Three strictly correlated electrons in a row of two model atoms

On a continuous line, the density ρ is a sum of normalized peaks, with weights 2 for exp(−|x|) and 1 for exp(−1.5|x − 3|). Pairs at distance d repel with w = 1/d. V is the least mean repulsion of any plan, a joint distribution of the three positions with density ρ.

Bounds on the repulsion are rounded outwards (lower ones down, upper ones up), but the terms of a sum to the nearest. Gaps come from the printed numbers.

Let N(x) be the mean number to the left of x. For falling, convex w, Seidl's plan is optimal (Colombo, De Pascale and Di Marino): draw t uniformly from (0, 1), and put the electrons where N(x) = t, t + 1 and t + 2. It keeps the count in every interval as steady as whole numbers allow. Here the electrons' territories meet at x = −0.01 and 2.08.

To bound its energy, cut t into K equal slices. Since w is convex, a pair's mean repulsion in a slice is at least w at its mean distance (Jensen), and at most the chord of w there, drawn across all distances that the positions' ranges allow (w at the least, if they are unbounded). For K = 5, with the chords from unrounded positions:
t | ranges of the positions | mean positions | repulsion ≥ | ≤
0 to 0.2 | −∞ to −1.61, −0.01 to 0.21, 2.08 to 2.60 | −2.6111, 0.1002, 2.3579 | 0.36883 + 0.20125 + 0.44293 ≥ 1.013 | 1.349
0.2 to 0.4 | −1.61 to −0.92, 0.21 to 0.49, 2.60 to 2.93 | −1.226, 0.347, 2.779 | 0.6357 + 0.2497 + 0.4112 ≥ 1.296 | 1.370
0.4 to 0.6 | −0.92 to −0.52, 0.49 to 0.87, 2.93 to 3.22 | −0.7038, 0.6687, 3.0695 | 0.7286 + 0.2650 + 0.4165 ≥ 1.410 | 1.482
0.6 to 0.8 | −0.52 to −0.23, 0.87 to 1.40, 3.22 to 3.70 | −0.365, 1.119, 3.431 | 0.6739 + 0.2634 + 0.4325 ≥ 1.369 | 1.449
0.8 to 1 | −0.23 to −0.01, 1.40 to 2.08, 3.70 to ∞ | −0.113, 1.740, 4.407 | 0.5397 + 0.2212 + 0.3750 ≥ 1.135 | 1.460

Averaging over the slices, with the last upper bound standing for V in gap/V:
K | V ≥ | V ≤ | gap/V | time
1 | 1.20 | no bound | – | <0.01 s
2 | 1.21 | 2.32 | 88% | <0.01 s
5 | 1.2446 | 1.4220 | 14% | 0.01 s
20 | 1.2557 | 1.2728 | 1.4% | 0.05 s
100 | 1.25732 | 1.25886 | 0.12% | 0.2 s
500 | 1.257476 | 1.257651 | 0.014% | 1 s

The dual certificate is the Kantorovich potential u, whose slope at x is the leftward force from the other electrons when one is at x. With u(−∞) = 0, uncertified and from unrounded positions:
x | ρ | N(x) | the others | u′ | u
−4 | 0.018 | 0.018 | 0.0, 2.1 | 0.09 | 0.41
−3 | 0.050 | 0.050 | 0.0, 2.2 | 0.14 | 0.53
−2 | 0.14 | 0.136 | 0.1, 2.5 | 0.27 | 0.73
−1 | 0.37 | 0.369 | 0.4, 2.9 | 0.55 | 1.12
0 | 1.0 | 1.006 | −5.2, 2.1 | 0.19 | 1.64
1 | 0.41 | 1.657 | −0.4, 3.3 | −0.31 | 1.40
2 | 0.30 | 1.976 | 0.0, 5.2 | −0.15 | 1.21
3 | 0.80 | 2.450 | −0.8, 0.6 | −0.24 | 0.98
4 | 0.19 | 2.870 | −0.1, 1.6 | −0.24 | 0.73
5 | 0.044 | 2.968 | 0.0, 2.0 | −0.15 | 0.54

Moving the peaks, with their shapes fixed (K = 200):
centres | V ≥ | V ≤
0, 1.5 | 1.77003 | 1.77074
0, 2.25 | 1.46557 | 1.46623
0, 4.5 | 1.02089 | 1.02139
0, 6 | 0.90020 | 0.90064